²⁰Ne in Elliott's model with Majorana exchange and pairing: Casimir bounds

²⁰Ne is modelled as two protons and two neutrons in the sd shell, a finite basis of six oscillator orbitals, outside ¹⁶O. In MeV,
H = −0.05 Q·Q − 0.2 M − 0.2 P,
where Q = Σ √(16π/5) r²Y₂ is Elliott's quadrupole operator within the shell (oscillator length 1), M sums the exchange of positions over all pairs, and P is isovector pairing, which has the eigenvalue 6 on one fully coherent L = S = 0 pair. Bound the ground-state energy E.

Bounds are rounded outwards (lower ones down, upper ones up). Gaps come from the printed numbers.

E is at least the sum of the terms' separate minima, which group theory bounds. Q·Q = 4C − 3L(L + 1) ≤ 4C, with the SU(3) Casimir C = λ² + μ² + λμ + 3λ + 3μ. The orbital symmetry is a Young diagram of 4 boxes, with at most four columns (for the four spin–isospin states). Its greatest C comes from giving its rows to orbitals (n_z, n_x, n_y) in an extreme order, with λ = Σ(n_z − n_x) and μ = Σ(n_x − n_y). For [4],
4·(2,0,0) = (8, 0, 0), so (λ, μ) = (8, 0) and C = 88.
M is fixed by the diagram, as pairs in a row minus pairs in a column: 6 − 0 = 6.
The five diagrams are:
diagram | quanta | (λ, μ) | C | M | −0.2 C − 0.2 M
[4] | (8, 0, 0) | (8, 0) | 88 | 6 | −18.8
[3 1] | 3·(2,0,0) + (1,1,0) = (7, 1, 0) | (6, 1) | 64 | 2 | −13.2
[2 2] | 2·(2,0,0) + 2·(1,1,0) = (6, 2, 0) | (4, 2) | 46 | 0 | −9.2
[2 1 1] | 2·(2,0,0) + (1,1,0) + (1,0,1) = (6, 1, 1) | (5, 0) | 40 | −2 | −7.6
[1 1 1 1] | (2,0,0) + (1,1,0) + (1,0,1) + (0,2,0) = (4, 3, 1) | (1, 2) | 16 | −6 | −2

The SO(5) quasi-spin Casimir gives P = (4 − v)(26 − v)/8 + [t(t + 1) − T(T + 1)]/2, when v nucleons of isospin t are unpaired. For T ≥ 0, its greatest values are 13 at (v, t, T) = (0, 0, 0), 10 at (0, 0, 2), 7 at (2, 1, 0), 6 at (2, 1, 1) and 5 at (2, 0, 1). Together, E ≥ −18.8 − 0.2·13 = −21.4 MeV.

The density-matrix conditions DQG (⟨O†O⟩ ≥ 0 for O quadratic in the nucleon operators) and T1, T2 (⟨O†O + OO†⟩ ≥ 0 for cubic O) treat the terms together. The caps Q·Q ≤ 352, M ≤ 6 and P ≤ 13 can be added to them. Gaps to the best upper bound are shares of the quadrupole energy's cap, 17.6 MeV, and the relaxations' means are uncertified.
method | bound | gap | ⟨Q·Q⟩ | ⟨M⟩ | ⟨P⟩ | time
separate minima | ≥ −21.40 | 7.9% | – | – | – | –
DQG | ≥ −21.06 | 6.0% | 348.40 | 6.00 | 12.19 | 80 ms
DQG, caps | ≥ −21.06 | 6.0% | 348.40 | 6.00 | 12.19 | 80 ms
DQG, T1, T2 | ≥ −20.15 | 0.80% | 348.03 | 5.88 | 7.85 | 0.8 s
DQG, T1, T2, caps | ≥ −20.15 | 0.80% | 348.03 | 5.88 | 7.85 | 0.7 s
Hartree–Fock | ≤ −17.10 | – | 306.09 | 6.00 | 3.00 | 80 ms
diagonalization | ≤ −20.01 | – | 349.52 | 5.94 | 6.74 | 20 ms

With T1 and T2, the caps add nothing to these digits. In the best trial state, the terms fall short of their caps by 0.05·(352 − 349.52) ≈ 0.12 MeV (Q·Q), 0.2·(6 − 5.94) ≈ 0.01 MeV (M) and 0.2·(13 − 6.74) ≈ 1.25 MeV (P). In all, −20.15 ≤ E ≤ −20.01 MeV, with the lower bound from the row for DQG, T1 and T2, whose own certificate isn't printed. Any other diagram raises the separate minima by at least 5.6, and E is at most 1.39 above them, so the ground state has weight at least 1 − 1.39/5.6 ≥ 0.75 in [4].